7 repelling beads joined by 9 springs

Classical beads a to g move in a plane. Each of the springs ab, ac, bc, bd, be, cd, ce, cf, cg has the energy r²/2, and each of the 21 pairs of beads adds −ln r, r being their distance. Springs can cross. Enclose the lowest energy E₀.

Bounds are rounded outwards (lower ones down, upper ones up), the best c down, and energies in other dimensions up. Unless stated otherwise, gaps come from the printed bounds, and shares of the gap are rounded so that they add up.

For any w > 0, −ln r ≥ m(w) − wr²/2 with m = (1 + ln w)/2, and equality at w = 1/r². Giving each pair a weight w leaves Σ m(w) plus a quadratic form in the positions, with the matrix Ω = L − L(w), where L is the springs' graph Laplacian and L(w) that of the weights. So Ω ⪰ 0 proves E₀ ≥ Σ m(w).

Equal weights. The degrees are 2, 4, 6, 2, 2, 1, 1, and det(λ − L) = λ(λ − 1)²(λ − 2)²(λ − 5)(λ − 7). Its lowest nonzero root, 1, must cover the eigenvalue 7w of L(w), so w = 0.1428 (rounded down) and E₀ ≥ −9.94.

Paths. There are 9, 12 pairs at graph distances D = 1, 2. Try w = c/D². By Cauchy–Schwarz a pair's r² is at most D times the sum of r² along a shortest path, so it loads each spring there by c/D, shared equally among such paths. The loads, divided by c, are
cf cg: 1 + 5/2 = 3.5
ac cd ce: 1 + 3/2 = 2.5
bc: 1 + 2/2 = 2
ab bd be: 1 + 1/2 = 1.5
Loads up to 1 keep Ω ⪰ 0, so c ≈ 0.2857. The unrounded c gives m ≈ −0.1264, −0.8195 and E₀ ≥ −10.98. Testing Ω directly allows c = 0.4, for −7.44.

Free weights. E is convex in the Gram matrix of the beads, so its minimum in 6 dimensions is easy to find, and its unrounded distances give the best w, here rounded down.
pairs | D | r | w | m | r in 2D
ab bd be | 1 | 1.213 | 0.679 | 0.3064 | 0.91–1.26
ac cd ce | 1 | 1.569 | 0.406 | 0.0493 | 1.40–2.01
bc | 1 | 1.223 | 0.668 | 0.2983 | 1.09
cf cg | 1 | 1.963 | 0.259 | −0.1755 | 1.98
ad ae de | 2 | 2.070 | 0.233 | −0.2284 | 1.76–2.40
af ag df dg ef eg | 2 | 3.058 | 0.106 | −0.6222 | 2.34–3.80
bf bg | 2 | 3.001 | 0.111 | −0.5991 | 2.94
fg | 2 | 2.545 | 0.154 | −0.4354 | 2.29
Ω has the diagonal 0.237, 1.073, 3.596, 0.237, 0.237, 0.158, 0.158, and exact elimination finds only the positive pivots 0.237, 0.638, 0.08, 0.003, 0.003, 0.002. So E₀ ≥ −5.04. Weights of 14 digits (<0.01 s) give −5.01, and with the best of 150 descents in 2D,
−5.01 ≤ E₀ ≤ −4.45.

Relative to the spring energy, which the virial theorem fixes at 10.5, the gap is 52% with equal weights, 62% with paths, 28% with the best c and 5.3% with free weights. The relaxed optimum spans 4 dimensions (numerically), with Σx² = 8.83, 3.24, 2.14, 2.14 along its principal axes. The trial has Σx² = 11.3, 5.50. Of the gap, from unrounded values, 7.9% is the quadratic form Ω, and the tangents lose 92.1%, led by the rows of af (44.4%), ac (17.5%) and ad (13.4%). The best energies found in 1D (−1.06) and in 3D (−4.93) obey the same bound.